Binary alloy on the AlB₂-type lattice, with V₁, V₂, ε_A and ε_B

The infinite AlB₂-type lattice consists of the integer points (x, y, z) with z even and x − y divisible by 3 (type A), or z odd and x − y not divisible by 3 (type B), with metric R² = 2x² + 2xy + 2y² + z². Each site has an occupation n = 0 or 1, and H = Σ V nᵢnⱼ, counting each pair once, with couplings labelled by symmetry class. A solute atom also costs ε_A on type A and ε_B on type B. A solute atom has n = 1, and a host atom n = 0.

class | R² | example | pairs per site
1 | 2 | (1,0,1) to (0,1,1), B–B | 1
2 | 3 | (0,0,0) to (1,0,1), A–B | 4

Bound the least energy per site E₀ at each concentration θ from 0 to 1, for (V₁, V₂, ε_A, ε_B) = (4, 1, 0, 0), (8, 2, 0, 5), (4, 3, 2, 0), (6, 5, 0, 4) and (5, −1, 0, 2).

With spatial averages θ = ⟨n⟩ and P = ⟨nᵢnⱼ⟩, the energy per site is E = V₁P₁ + 4V₂P₂ + (1/3)ε_A θ_A + (2/3)ε_B θ_B. An inequality that holds in every state of a small cluster can be averaged over all the cluster's symmetry images. That makes it a linear constraint on these moments in any configuration, periodic or not. Below, a, b, c, … are the values on a cluster's sites, in order, and brackets give the classes of their pairs. Coexisting domains of two structures attain the chord between their points (θ, E). Kanamori's method proves a chord to be E₀ by writing E minus the chord as a sum of nonnegative terms. Overall θ = (θ_A + 2θ_B)/3.

For (4, 1, 0, 0), E = 4P₁ + 4P₂. A search of periodic cells suggests these structures, with moments (θ_A, θ_B, P₁, P₂):
I: the pure host; (0, 0, 0, 0); θ = 0, E = 0
II: solute atoms only where x − y ≡ 1 mod 3 (3-site cell, space group P-6m2); (0, 1/2, 0, 0); θ = 1/3, E = 0
III: host atoms only where x − y ≡ 1 mod 3 (3-site cell, space group P-6m2); (1, 1/2, 0, 1/2); θ = 2/3, E = 2
IV: the pure solute; (1, 1, 1, 1); θ = 1, E = 8

Chord I–II is exact, as E = 4P₁ + 4P₂ ≥ 0.
On the triangle a (0,0,0), b (1,0,1), c (0,1,1) [types ABB; bc in class 1; ab, ac in 2], the integer N = a+b+c has ⟨N⟩ = θ_A + 2θ_B and ⟨N²⟩ = θ_A + 2θ_B + 2P₁ + 4P₂, so (N−1)(N−2) ≥ 0 gives L₁ = 1 − θ_A − 2θ_B + P₁ + 2P₂ ≥ 0.
Chord II–III is exact, as E − (6θ − 2) = 2L₁ + 2P₁ ≥ 0.
On (0,0,0), (1,0,1) [types AB; in class 2], L₂ = ⟨(1−a)(1−b)⟩ = 1 − θ_A − θ_B + P₂ ≥ 0.
On (1,0,1), (0,1,1) [types BB; in class 1], L₃ = ⟨(1−a)(1−b)⟩ = 1 − 2θ_B + P₁ ≥ 0.
Chord III–IV is exact, as E − (18θ − 10) = 4L₂ + 4L₃ + 2(1 − θ_A) ≥ 0.

The formation energies E − 8θ are −8/3 (II) and −10/3 (III). A linear program at fixed θ also bounds E₀, starting from the range that the one-site moments leave each term alone (Fréchet's inequalities). At the θ of II and III these already give E₀ ≥ 0 and 2, which they attain. The L add nothing there.

For (8, 2, 0, 5), E = (10/3)θ_B + 8P₁ + 8P₂. The candidates are:
I: θ = 0, E = 0
V: solute atoms on type A and host atoms on type B; (1, 0, 0, 0); θ = 1/3, E = 0
III: θ = 2/3, E = 17/3
IV: θ = 1, E = 58/3

Chord I–V is exact, as E = (10/3)θ_B + 8P₁ + 8P₂ ≥ 0.
Chord V–III is exact, as E − (17θ − 17/3) = 4L₁ + (5/3)(1 − θ_A) + 4P₁ ≥ 0.
Chord III–IV is exact, as E − (41θ − 65/3) = 8L₂ + 8L₃ + (17/3)(1 − θ_A) ≥ 0.
The formation energies E − (58/3)θ are −58/9 (V) and −65/9 (III).

For (4, 3, 2, 0), E = (2/3)θ_A + 4P₁ + 12P₂. The candidates are:
I: θ = 0, E = 0
II: θ = 1/3, E = 0
VI: host atoms on type A and solute atoms on type B; (0, 1, 1, 0); θ = 2/3, E = 4
IV: θ = 1, E = 50/3

Chord I–II is exact, as E = (2/3)θ_A + 4P₁ + 12P₂ ≥ 0.
Chord II–VI is exact, as E − (12θ − 4) = 4L₁ + (2/3)θ_A + 4P₂ ≥ 0.
Chord VI–IV is exact, as E − (38θ − 64/3) = 12L₂ + 4L₃ + (16/3)(1 − θ_B) ≥ 0.
The formation energies E − (50/3)θ are −50/9 (II) and −64/9 (VI).

For (6, 5, 0, 4), E = (8/3)θ_B + 6P₁ + 20P₂. The candidates are:
I: θ = 0, E = 0
V: θ = 1/3, E = 0
VI: θ = 2/3, E = 26/3
IV: θ = 1, E = 86/3

Chord I–V is exact, as E = (8/3)θ_B + 6P₁ + 20P₂ ≥ 0.
Chord V–VI is exact, as E − (26θ − 26/3) = 6L₁ + (8/3)L₂ + (16/3)P₂ ≥ 0.
Chord VI–IV is exact, as E − (60θ − 94/3) = 20L₂ + 6L₃ + (16/3)(1 − θ_B) ≥ 0.
The formation energies E − (86/3)θ are −86/9 (V) and −94/9 (VI).

For (5, −1, 0, 2), E = (4/3)θ_B + 5P₁ − 4P₂. The candidates are:
I: θ = 0, E = 0
III: θ = 2/3, E = −4/3
IV: θ = 1, E = 7/3

On the sites of L₂, L₄ = ⟨b(1−a)⟩ = θ_B − P₂ ≥ 0.
On the sites of L₁, (b+c−a)(b+c−a−1) ≥ 0 gives L₅ = θ_A + P₁ − 2P₂ ≥ 0.
Chord I–III is exact, as E + 2θ = (8/3)L₄ + (2/3)L₅ + (13/3)P₁ ≥ 0.
Chord III–IV is exact, as E − (11θ − 26/3) = 5L₃ + 4L₄ + (11/3)(1 − θ_A) ≥ 0.

The searches whose results were kept took 0.5 s.